How small can Ho³¹⁺ be?

Ho³¹⁺ (krypton-like holmium) has 36 electrons and a fixed nucleus, with H = Σᵢ(−½∇ᵢ² − 67/rᵢ) + W (continuum, nonrelativistic, atomic units), where W sums 1/rᵢⱼ over 630 pairs. What do bounds on energies prove about ⟨Σrᵢ⟩, ⟨Σrᵢ²⟩ and ⟨Σ1/rᵢ²⟩ in an exact ground state, of energy E?

Bounds are rounded outwards (lower ones down, upper ones up), as are the two percentages that pin ⟨Σ1/rᵢ²⟩. The gap and percentages come from the printed numbers.

The Hartree–Fock determinant [Ar] 3d¹⁰ 4s² 4p⁶ ¹S gives E ≤ −11563. So for an observable A and any number t, a lower bound L on H + tA gives, in the ground state, t⟨A⟩ ≥ L − E ≥ L + 11563. Smearing the 36 electrons to Gaussians of width s lowers their repulsion, and their difference from a screening charge (charges q shaped like exp(−r²/a²)) has a positive Coulomb energy. Dropping that square gives Onsager's inequality W ≥ Σᵢu(rᵢ) − D, with u(r) = maxₛ[Σq erf(r/√(a² + s²))/r − 1/(√(2π)s)] and D = ΣΣqq′/√(π(a² + a′²)). That leaves independent electrons, whose lowest levels we add up. At t = 0, (q, a) = (1.7, 0.022), (5.9, 0.062), (17.1, 0.17), (11.2, 0.41) gives D ≤ 2796.21 (the unrounded sum of self-energies near 52.4, 224, 686, 122 and cross terms near 172, 191, 52.3, 629, 180, 487). At a few radii, with one term for each Gaussian and the smeared electron's self-energy last, adding the terms as rounded:

r | best s | u(r) | screened charge 67 − ru
0.01 | 0.015 | 69 + 104 + 113 + 31 − 27 = 290 | 64.1
0.02 | 0.017 | 59 + 100 + 112 + 31 − 23 = 279 | 61.4
0.05 | 0.026 | 32.7 + 83.4 + 109.1 + 30.6 − 15.3 = 240.5 | 55.0
0.1 | 0.041 | 17.0 + 55.6 + 99.4 + 30.1 − 9.7 = 192.4 | 47.8
0.2 | 0.070 | 8.5 + 29.4 + 74.9 + 28.2 − 5.7 = 135.3 | 39.9
0.5 | 0.18 | 3.40 + 11.80 + 34.05 + 19.84 − 2.22 = 66.87 | 33.6
1 | 0.42 | 1.70 + 5.89 + 17.07 + 11.02 − 0.95 = 34.73 | 32.3

Lower bounds on the filled levels of −½∇² − 67/r + u are 1s² −1969.77, 2s² −358.29, 2p⁶ −345.23, 3s² −113.95, 3p⁶ −107.96, 3d¹⁰ −96.68, 4s² −51.51, 4p⁶ −48.93, so E ≥ −8966.56 − 2796.21 ≥ −11763. That gap, 200 or 1.7% of the upper bound's size, gets divided by t, so t can't be small, while a large t distorts the atom.

The virial theorem puts the kinetic energy at T ≤ 11763. Hardy's inequality gives ⟨Σ1/rᵢ²⟩ ≤ 8T ≤ 94104. Filling oscillator shells, 2 × 1.5 + 6 × 2.5 + 12 × 3.5 + 16 × 4.5 = 132, gives ⟨Σrᵢ²⟩ ≥ 132²/2T ≥ 0.74. Filling hydrogenic ones gives ⟨Σ1/rᵢ⟩ ≤ 2√((2/2 + 8/8 + 18/18 + 8/32)T) ≤ 392, so ⟨Σrᵢ⟩ ≥ 36²/392 ≥ 3.30. Adding tA to the one-electron potential, and refitting the screening, gives, around the best t:

A | t | L | ⟨A⟩
Σ1/rᵢ² | −0.015 | −12138 | ≤ 38334
Σ1/rᵢ² | −0.03 | −12571 | ≤ 33600
Σ1/rᵢ² | −0.07 | −14213 | ≤ 37858
Σ1/rᵢ² | 0.02 | −11333 | ≥ 11500
Σ1/rᵢ² | 0.05 | −10794 | ≥ 15380
Σ1/rᵢ² | 0.1 | −10086 | ≥ 14770
Σrᵢ | 100 | −10970 | ≥ 5.93
Σrᵢ | 200 | −10245 | ≥ 6.59
Σrᵢ | 500 | −8396 | ≥ 6.33
Σrᵢ² | 150 | −11375 | ≥ 1.25
Σrᵢ² | 300 | −11076 | ≥ 1.62
Σrᵢ² | 700 | −10477 | ≥ 1.55

With the term 300r², (q, a) = (1.7, 0.022), (5.7, 0.063), (17.1, 0.17), (11.5, 0.26) gives D ≤ 3184.46 and, per electron, the lower bounds 1s² −1955.29, 2s² −340.54, 2p⁶ −328.18, 3s² −85.76, 3p⁶ −80.87, 3d¹⁰ −72.24, 4f⁸ 6.15, so H + tA ≥ −7890.68 − 3184.46 ≥ −11076. Hence ⟨Σrᵢ²⟩ ≥ (−11076 + 11563)/300 ≥ 1.62. Compared with t = 0, this filling has 8 more in 4f, with 2 fewer in 4s and 6 fewer in 4p.

With the term 200r, (q, a) = (1.5, 0.021), (5, 0.057), (16.2, 0.15), (13.3, 0.27) gives D ≤ 3209.19 and, per electron, the lower bounds 1s² −1947.47, 2s² −323.01, 2p⁶ −312.40, 3s² −58.09, 3p⁶ −53.93, 3d¹⁰ −46.85, 4s² 35.25, 4f⁶ 36.28, so H + tA ≥ −7035.44 − 3209.19 ≥ −10245. Hence ⟨Σrᵢ⟩ ≥ (−10245 + 11563)/200 ≥ 6.59.

The term −0.03/r² lowers the effective l of s states to √(¼ − 0.06) − ½ = −0.064. Then (q, a) = (1.7, 0.02), (5.5, 0.06), (16.6, 0.16), (12.1, 0.4) gives D ≤ 2828.77 and, per electron, the lower bounds 1s² −2279.80, 2s² −389.95, 2p⁶ −353.59, 3s² −121.04, 3p⁶ −109.86, 3d¹⁰ −97.51, 4s² −53.74, 4p⁶ −49.54, so H + tA ≥ −9742.10 − 2828.77 ≥ −12571. Hence ⟨Σ1/rᵢ²⟩ ≤ (−12571 + 11563)/(−0.03) ≤ 33600.

For comparison, per electron in the determinant's (not canonical) orbitals:

subshell | ⟨1/r²⟩ | ⟨r⟩ | ⟨r²⟩
1s | 8857 | 0.0226 | 0.000684
2s | 976 | 0.0959 | 0.0108
2p | 326 | 0.0813 | 0.00801
3s | 218 | 0.243 | 0.0673
3p | 72.6 | 0.233 | 0.0625
3d | 41.5 | 0.205 | 0.0492
4s | 66.8 | 0.495 | 0.274
4p | 22.1 | 0.496 | 0.277
sum over all 36 | 23175 | 8.62 | 3.28

So ⟨Σ1/rᵢ²⟩, of which 1s supplies 76%, is pinned between 66% and 145% of the determinant's value. The bound on ⟨Σrᵢ⟩ reaches 76% (from T alone, 38%), and that on ⟨Σrᵢ²⟩, of which 4p supplies 51%, reaches 49% (from T alone, 23%). Neither gets an upper bound, since for t < 0 the energy is unbounded below.